Completing the square for a sech-type well in three-dimensional hyperbolic space

(a) A particle in three-dimensional hyperbolic space of curvature −1 has H = −∇² + V with V = −12 sech⁴r (ħ²/2m = 1), where r is the distance from a fixed point. E₀ is its lowest energy. Bound E₀ from below by factorizing H, and from above by a trial state.
(b) As in (a), with V = −60 sech⁴r.

Bounds are rounded outwards (lower ones down, upper ones up). Gaps, and the percentages by which bounds miss, come from the rounded numbers as printed.

(a) The ground state has no node, so work among radial states. Here ∇²ψ = ψ″ + 2ψ′ coth r, with weight sinh²r. Put y = sech²r ∈ (0, 1], so that y′ = −2y tanh r, tanh²r = 1 − y and V = −12y².

For real W(r), integrating ‖ψ′ + Wψ‖² by parts gives H = A†A + U, with A = d/dr + W and U = V + div W − W², where div W = W′ + 2W coth r. As A†A ≥ 0, E₀ ≥ inf U, and a number lies under U if the difference can be written with no negative term.

With W = ay tanh r, U = (−a² + 3a − 12)y² + a²y³, and inf U is largest near a = 4.21. For W = 4y tanh r,
  div W = 12y² and W² = 16y² − 16y³
  U = 16y³ − 16y²
  U + 19/8 = 19/8 − 16y² + 16y³ = (y − 2/3)²(16/3 + 16y) + 1/216 ≥ 0
so E₀ ≥ −19/8 = −2.375.

With W = (a + by) tanh r, U = 2a − a² + (a² − 2ab + a)y + (2ab − b² + 3b − 12)y² + b²y³, and inf U is largest near a = 2.34 and b = 1.46. For W = (7/3 + 22y/15) tanh r,
  div W = 14/3 + 7y/3 + 22y²/5 and W² = 49/9 + 7y/5 − 352y²/75 − 484y³/225
  U = −7/9 + 14y/15 − 218y²/75 + 484y³/225
  U + 163/200 = 67/1800 + 14y/15 − 218y²/75 + 484y³/225 = (484/225)y(y − 7/10)² + (118/1125)(y − 679/1180)² + 919/368750 ≥ 0
so E₀ ≥ −163/200 = −0.815.

Upper bound. The mean energy of any trial state is at least E₀. The state ψ = (sech r)^a has ⟨yⁿ⁺¹⟩/⟨yⁿ⟩ = 2(a + n − 1)/(2a + 2n + 1), and kinetic energy 3a²/(2a + 1). So ⟨H⟩ = 3a²/(2a + 1) − 48a(a − 1)/((2a + 1)(2a + 3)), which has a minimum near a = 3.03, and a = 3 gives E₀ ≤ 27/7 − 32/7 = −5/7 < −0.7142.

A more flexible state does better. Take ψ = (1 + 5y/3)φ with φ = (sech r)^(9/4), so that ψ′/φ = (−9/4 − 85y/12) tanh r. Averaging over the normalized φ², ⟨yⁿ⁺¹⟩/⟨yⁿ⟩ = (4n + 5)/(4n + 11), so ⟨y⟩ = 5/11, ⟨y²⟩ = 3/11, ⟨y³⟩ = 39/209 and ⟨y⁴⟩ = 663/4807. Then
  norm = ⟨1 + 10y/3 + 25y²/9⟩ = 1 + 50/33 + 25/33 = 36/11
  kinetic = ⟨81/16 + 429y/16 + 2635y²/144 − 7225y³/144⟩ = 81/16 + 195/16 + 2635/528 − 93925/10032 = 5383/418
  potential = ⟨−12y² − 40y³ − 100y⁴/3⟩ = −36/11 − 1560/209 − 22100/4807 = −73712/4807
and E₀ ≤ (5383/418 − 73712/4807)/(36/11) < −0.7505.

So −0.8150 ≤ E₀ ≤ −0.7505, a gap of 3.7% of the binding energy (1.75 below the continuum at 1). Numerically (uncertified) E₀ ≈ −0.75382. On the same scale the lower bounds −2.3750 and −0.8150 miss it by 93% and 3.5%, and the upper bounds −0.7142 and −0.7505 by 2.3% and 0.19%. In the numerical state, and for the last W, ⟨A†A⟩ makes up under 1% of E₀ + 163/200 and ⟨U + 163/200⟩ the rest.

(b) Put y = sech²r ∈ (0, 1], so that y′ = −2y tanh r, tanh²r = 1 − y and V = −60y².

With W = ay tanh r, U = (−a² + 3a − 60)y² + a²y³, and inf U is largest near a = 10.2. For W = 10y tanh r,
  div W = 30y² and W² = 100y² − 100y³
  U = 100y³ − 130y²
  U + 4394/135 = 4394/135 − 130y² + 100y³ = (y − 13/15)²(130/3 + 100y) ≥ 0
so E₀ ≥ −4394/135 > −32.549.

With W = (a + by) tanh r, U = 2a − a² + (a² − 2ab + a)y + (2ab − b² + 3b − 60)y² + b²y³, and inf U is largest near a = 6.62 and b = 3.23. For W = (53/8 + 13y/4) tanh r,
  div W = 53/4 + 53y/8 + 39y²/4 and W² = 2809/64 − 53y/64 − 65y²/2 − 169y³/16
  U = −1961/64 + 477y/64 − 71y²/4 + 169y³/16
  U + 613/20 = 3/320 + 477y/64 − 71y²/4 + 169y³/16 = (169/16)y(y − 142/169)² + (3/320 − 43y/10816) ≥ 0
so E₀ ≥ −613/20 = −30.65.

Upper bound. The state ψ = (sech r)^a has ⟨yⁿ⁺¹⟩/⟨yⁿ⟩ = 2(a + n − 1)/(2a + 2n + 1), and kinetic energy 3a²/(2a + 1). So ⟨H⟩ = 3a²/(2a + 1) − 240a(a − 1)/((2a + 1)(2a + 3)), which has a minimum near a = 9.17, and a = 9 gives E₀ ≤ 243/19 − 5760/133 = −4059/133 < −30.518.

So −30.650 ≤ E₀ ≤ −30.518, a gap of 0.45% of the zero-point energy (29.5). Numerically (uncertified) E₀ ≈ −30.5437. On the same scale the lower bounds −32.549 and −30.650 miss it by 6.8% and 0.36%, and the upper by 0.087%. In the numerical state, and for the last W, ⟨A†A⟩ makes up under 1% of E₀ + 613/20 and ⟨U + 613/20⟩ the rest.